Grand potential of free fermions on a three-dimensional net with coordination 2, 3, 4 and 5 at T = 1/2

The infinite net has sites A, B, C and D in each cell (r₁,r₂,r₃). The bonds are A–A(1,0,0), A–B(0,−1,0), A–D, A–D(0,0,−1), B–C, C–C(1,0,0), C–D and their translates, where a bare letter means cell 0. Spinless fermions hop with the one-particle matrix h, whose elements are −1 on every bond, with site energies −1 on A, B, D and 1 on C measured from the chemical potential. With Boltzmann's constant 1, bound W = −1/4 − T ln 2 − Ω, where Ω is the grand potential per site.

Bounds are rounded outwards (lower ones down, upper ones up), and the gaps between them come from the printed numbers.

Over h's eigenvalues ε, Ω = ⟨ε⟩/2 − T⟨ln 2cosh(ε/2T)⟩. So W is the mean of g(x) = (1/2) ln cosh(√x) over the spectrum of x = h². As a sum of T ln(1 + x/ν²) over Matsubara frequencies ν, g has derivatives of alternating sign. The absolute entries of h map the site weights (6, 3, 4, 4) to (29, 13, 19, 20), at most 5 times as much, so x ≤ 25.

Summing the squares in a row of hᵏ gives the diagonal of h²ᵏ.
At A, h²: 6×1² = 6; h⁴: 6² + 5×2² + 13×1² = 69; h⁶: 16² + 2×12² + 2×10² + 9² + 10×3² + 10×2² + 18×1² = 973; h⁸: 69² + 2×40² + 2×30² + 26² + 8×19² + 2×17² + 2×14² + 13² + 4×8² + 12×4² + 10×3² + 23×2² + 18×1² = 15112.
At B, h²: 3×1² = 3; h⁴: 3² + 2² + 7×1² = 20; h⁶: 9² + 6² + 5² + 4×3² + 2×2² + 19×1² = 205; h⁸: 26² + 20² + 2×17² + 2×14² + 2×11² + 9² + 10×4² + 21×2² + 20×1² = 2633.
At C, h²: 5×1² = 5; h⁴: 5² + 2×2² + 9×1² = 42; h⁶: 2×10² + 9² + 7² + 6² + 2×3² + 6×2² + 19×1² = 427; h⁸: 42² + 2×24² + 2×16² + 2×14² + 3×13² + 2×11² + 2×4² + 6×3² + 29×2² + 16×1² = 4787.
At D, h²: 4×1² = 4; h⁴: 4² + 2×2² + 11×1² = 35; h⁶: 2×10² + 8² + 7² + 10×3² + 26×1² = 429; h⁸: 35² + 2×30² + 4×19² + 2×15² + 2×14² + 2×13² + 9² + 2×8² + 14×4² + 2×3² + 21×2² + 26×1² = 6210.

For k = 0, 1, …, the moments mₖ = ⟨xᵏ⟩ begin 1, 9/2, 83/2, 1017/2, 14371/2, 110742, 3622943/2, 30941149. The means of (25 − x)xᵏ begin 41/2, 71, 529, 5527, 137791/2, 1914157/2.

A Gauss, Radau or Lobatto rule replaces the spectrum by a few weighted nodes with the same moments up to order K, fixing none, one or both ends of x's range as nodes. The others are the roots of a polynomial that is orthogonal under the weight which vanishes at those ends. The rule integrates a Hermite interpolant of g, whose remainder has one sign, so rules with a node at 0 give lower bounds and the others upper bounds.
K = 1: Lobatto gives (41/50) g(0) + (9/50) g(25), so W ≥ 0.387.
   Gauss gives g(9/2), so W ≤ 0.722.
K = 2: Radau gives (85/166) g(0) + (81/166) g(83/9), so W ≥ 0.572.
   Radau gives 0.9519 g(142/41) + (85/1766) g(25) ≈ 0.567 + 0.104, so W ≤ 0.671.
K = 3: Lobatto gives 0.4388 g(0) + 0.5430 g(529/71) + 0.01817 g(25) ≈ 0 + 0.554 + 0.039, so W ≥ 0.593.
   Gauss, from the roots of 85x² − 1287x + 2264, gives 0.7772 g(2.032) + 0.2228 g(13.11) ≈ 0.3064 + 0.3262, so W ≤ 0.633.
K = 4: Radau, from the roots of 283x² − 5616x + 19813, gives 0.31724 g(0) + 0.55463 g(4.5893) + 0.12813 g(15.255) ≈ 0 + 0.4057 + 0.2058, so W ≥ 0.611.
   Radau, from the roots of 11607x² − 151489x + 225152, gives 0.7200 g(1.710) + 0.2732 g(11.34) + 0.006809 g(25) ≈ 0.247 + 0.365 + 0.015, so W ≤ 0.627.
K = 5: Lobatto, from the roots of 225152x² − 3935595x + 11795981, gives 0.27635 g(0) + 0.55171 g(3.8415) + 0.168805 g(13.6382) + 0.0031368 g(25) ≈ 0 + 0.35488 + 0.25325 + 0.00675, so W ≥ 0.6148.
   Gauss, from the roots of 100568x³ − 2633151x² + 16692221x − 16978056, gives 0.60963 g(1.2529) + 0.319544 g(7.92291) + 0.070822 g(17.007) ≈ 0.16078 + 0.33955 + 0.12150, so W ≤ 0.6219.

Gaps are relative to the last row's midpoint, W ≈ 0.619, and some odd K are skipped.
K | W ≥ | W ≤ | gap/W
6 | 0.6177 | 0.6208 | 0.50%
7 | 0.6182 | 0.6197 | 0.24%
8 | 0.61884 | 0.61945 | 0.099%
10 | 0.61905 | 0.61919 | 0.023%
12 | 0.619099 | 0.619129 | 0.0048%
14 | 0.6191091 | 0.6191159 | 0.0011%
These rules and 14 exact moments took 0.5 s. The high-temperature series begins 9/8 − 83/48 + 113/20 − 34901/1440 ≈ −19.19, with growing terms. At K = 8, knowing only x ≤ 50 gives W ≤ 0.61955, and having no ceiling W ≤ 0.61964, which multiply the gap by 1.2 and 1.3.

The derivatives of ½√x tanh(√x/2T) and of √x alternate too. At K = 14, the first gives the energy −1.106499 ≤ ⟨H − μN⟩ ≤ −1.106430 per site, hence for the entropy s = (⟨H − μN⟩ − Ω)/T, 0.21836 ≤ s ≤ 0.21852. The second gives −1.171 ≤ Ω ≤ −1.159 at T = 0.